Relaxation rate of a birth–death process with division

A count n = 0, 1, 2, … rises by one at rate b(n) = 8 + n (inflow + division) and falls by one at rate d(n) = 6 min(n, 6) + 2 max(n − 6, 0) (service + impatience). Bound the generator's gap Δ, with no cut-off on n.

Bounds are rounded outwards (lower ones down, upper ones up), and the constant B in Hardy's inequality is rounded up. Percentages come from the printed bounds.

For any observable f, the differences f(n+1) − f(n) decay under a tridiagonal matrix whose row n is −d(n), a(n) = b(n) + d(n+1), −b(n+1). Constants drop out, so its lowest level is Δ. A positive trial vector with successive ratios v(n) gives Chen's Barta-type bound Δ ≥ inf κ(n), κ = a(n) − d(n)/v(n−1) − b(n+1)v(n).
With v = 1, κ = 1 for n ≥ 6, and runs 5, 5, 5, 5, 5, 5, 1, 1, 1, …. Its least value is at n = 6, so Δ ≥ 1.
With v = 7/6, κ = (5n + 123)/42 for n ≥ 6, and runs 3.5, 88/21, 205/42, 39/7, 263/42, 146/21, …. Its least value is at n = 0, so Δ ≥ 7/2.

From π(n+1)/π(n) = b(n)/d(n+1), the equilibrium π runs 0.232, 0.310, 0.232, 0.129, 0.059, 0.024, 0.0085, 0.0031, …, with median 1. Hardy's inequality gives Δ ≥ 1/(4B), where B is the largest product of a tail's probability and the resistance Σ1/(πb) between it and the median. From the unrounded π, the largest on each side are 1/b(0) = 1/8 for n = 0 and 0.2255 × 0.7891 for n ≥ 3. So Δ ≥ 1/(4 × 0.178) ≥ 1.40.

To force κ ≥ x, take p(n) = b(n+1)v(n) from the pivots p(n) = a(n) − x − b(n)d(n)/p(n−1):
n | b | d | a | p at x = 4.8, rounded down | at 4.9, up
0 | 8 | 0 | 14 | 9.2 | 9.1
1 | 9 | 6 | 21 | 10.33 | 10.17
2 | 10 | 12 | 28 | 11.58 | 11.31
3 | 11 | 18 | 35 | 13.1 | 12.6
4 | 12 | 24 | 42 | 15.21 | 14.25
5 | 13 | 30 | 49 | 18.55 | 16.74
6 | 14 | 36 | 52 | 20.03 | 17
7 | 15 | 38 | 55 | – | 16.58
8 | 16 | 40 | 58 | – | 14.5
9 | 17 | 42 | 61 | – | 6.859
10 | 18 | 44 | 64 | – | −56.36
As p(6) ≥ (4/3)b(7), continue with v = 4/3. Then κ(7 + j) − 4.8 ≥ (5j + 11)/30 ≥ 0, so Δ ≥ 4.8. The pivot −56.36 shows that a finite block has a level at or below 4.9, so Δ ≤ 4.9.

The same two tests, with x optimized:
pivots kept | tail v | Δ ≥ | Δ ≤ | width over the best upper bound | seconds
3 | 11/9 | 4.08 | 7.24 | 65% | 0.02
7 | 9/7 | 4.828 | 5.10 | 5.6% | 0.01
10 | 5/4 | 4.8406 | 4.903 | 1.3% | 0.02
14 | 6/5 | 4.84538 | 4.8543 | 0.18% | 0.02
17 | 7/6 | 4.84585 | 4.8478 | 0.040% | 0.01
21 | 8/7 | 4.84591 | 4.84615 | 0.0050% | 0.02
24 | 9/8 | 4.84591 | 4.84597 | 0.0012% | 0.03

So 4.84591 ≤ Δ ≤ 4.84597, a width of 0.0012% of the upper bound. Hardy reaches 29% of that bound, and v = 7/6 reaches 72%. The test function n has ⟨b⟩/Var n ≈ 9.61/1.96, about 1.01 times that bound (uncertified).